⁹⁶Ag in the p1/2–g9/2 shell model with a surface delta force, spin 1

⁹⁶Ag is modelled as nine protons and eleven neutrons outside an inert ⁷⁶Sr core, in the finite basis of the orbits 1p1/2 and 0g9/2 at ε = 0 and 0.9 MeV. They interact only through the surface delta force −4πA δ(Ω₁₂), with all radial integrals set to 1 and A = 0.3 MeV for pairs of isospin 0 and 0.2 MeV for isospin 1. Bound E, the lowest of the 11 levels with spin I = 1 and either parity.

Bounds are rounded outwards (lower ones down, upper ones up). Gaps come from the printed numbers.

Diagonal elements of the interaction V, in MeV:
p1/2–p1/2, J = 0, 1: −0.20, −0.30
p1/2–g9/2, J = 4, 5: −0.60, −0.33 (T = 0) and 0, −0.18 (T = 1)
g9/2–g9/2, J = 0…9: −1.00, −0.77, −0.24, −0.34, −0.13, −0.27, −0.07, −0.30, −0.04, −0.54
Between J = 0 pairs in p1/2, g9/2, V ≈ [−0.20, −0.45; −0.45, −1.00].

Average over all determinants of protons (p1/2)² (g9/2)⁷, neutrons (p1/2)² (g9/2)⁹. Pair counts times means of the unrounded V, isospin 0 then 1, are 3·(−0.3000) + 3·(−0.2000) for p1/2–p1/2, 16·(−0.4500) + 48·(−0.1000) for p1/2–g9/2 and 34.65·(−0.4091) + 85.35·(−0.1111) for g9/2–g9/2. With Σε = 14.4, this centroid, taken without regard to spin, is −22.76.

H is the sum over 190 pairs of V + (ε₁ + ε₂)/19, whose lowest eigenvalues, with their (J, T), are at least −1.123 (0⁺, 1), −0.888 (1⁺, 0), −0.553 (4⁻, 0), −0.450 (9⁺, 0), −0.280 (5⁻, 0), −0.241 (3⁺, 0), −0.205 (7⁺, 0) and −0.178 (5⁺, 0). So E ≥ 190·(−1.123) ≥ −213.37. By Yang's bound one pair state holds at most 20·6/(2·24) = 5/2 pairs, so filling the multiplets gives E ≥ (15/2)·(−1.123) + (15/2)·(−0.888) + (45/2)·(−0.553) + (95/2)·(−0.450) + (55/2)·(−0.280) + (35/2)·(−0.241) + (75/2)·(−0.205) + (45/2)·(−0.178) ≥ −72.51.

Minimizing ⟨H⟩ over two-body density matrices that obey necessary conditions gives a lower bound. Coupled to good angular momentum, the matrix has 18 entries, with ⟨I²⟩ = 2 (which fixes the spin only on average) and ⟨T²⟩ ≥ 2. D, Q and G require ⟨O†O⟩ ≥ 0 for O = aa, a†a† and a†a, and T1 and T2 require ⟨O†O + OO†⟩ ≥ 0 for a†a†a† and a†a†a, in blocks labelled by the rank, parity and isospin of O. Where a row's optimum clearly violates a block not yet imposed, one is named. The last row gives up isospin averaging, to fix exactly Z = 9 valence protons.
conditions | blocks, largest size | E ≥ | gap | violated eigenvalue | time
D | 14, 2 | −142.37 | 10579% | G(1⁺, 0): −42 | 20 ms
DQ | 28, 2 | −27.12 | 289% | G(1⁺, 0): −0.20 | 20 ms
DG | 38, 2 | −25.95 | 185% | Q(7⁺, 0): −0.13 | 30 ms
DQG | 52, 2 | −25.23 | 121% | T2(11/2⁺, 1/2): −0.035 | 40 ms
+T1 | 93, 5 | −25.23 | 121% | T2(11/2⁺, 1/2): −0.035 | 70 ms
+T2 | 140, 16 | −25.00 | 100% | – | 0.2 s
+sharp Z | 156, 32 | −24.52 | 57% | – | 0.5 s
From above, diagonalization in the better parity sector (112 states, 0.2 s) gives −23.88. So −24.52 ≤ E ≤ −23.88 MeV, with the lower bound from the +sharp Z row, whose own certificate isn't printed. Gaps to that upper bound are shares of 1.12 MeV, the trial state's gain below the centroid.

In the trial state, the DQG certificate's squares make up its gap of 1.35 MeV (G 78%, Q 22%). Of its 24 G blocks, these matter most. Listed, from unrounded values, are the lowest eigenvalue at the DQ optimum, the MeV lost if the block is dropped, its squares' value in the trial state, and the main transitions in its leading square.
block | eigenvalue | loss | value | transitions
(5⁻, 0) | −0.18 | 0.14 | 0.08 | 82% g9/2→p1/2, 18% p1/2→g9/2
(9⁺, 0) | −0.16 | 0.093 | 0.62 | 100% g9/2→g9/2
(5⁺, 0) | −0.15 | 0.057 | 0.32 | 100% g9/2→g9/2
(3⁺, 0) | −0.10 | 0.031 | 0.01 | 100% g9/2→g9/2
(1⁺, 0) | −0.20 | 0.0094 | 0.005 | 68% g9/2→g9/2, 32% p1/2→p1/2

The orbits' occupations (uncertified), and the number of pairs in the fullest J = 0 isotriplet:
optimum | p1/2 | g9/2 | pairs
DQ | 3.61 | 16.39 | 5.98
DQG | 3.84 | 16.16 | 3.85
+T1 | 3.84 | 16.16 | 3.85
+T2 | 3.88 | 16.13 | 3.67
diagonalization | 3.91 | 16.09 | 2.93

The lowest level of each of these spins, with the same H, has these two lower bounds and upper bound:
I | DQG | +T2, proton number fixed exactly | E ≤
0 | −25.23 | −24.44 | −23.73
1 | −25.23 | −24.52 | −23.88
2 | −25.22 | −24.56 | −23.83
3 | −25.20 | −24.57 | −23.67
4 | −25.17 | −24.56 | −23.84
5 | −25.13 | −24.54 | −23.64
6 | −25.09 | −24.49 | −23.85
These figures can't order I = 0, 2, 3, 4, 5 or 6 against I = 1.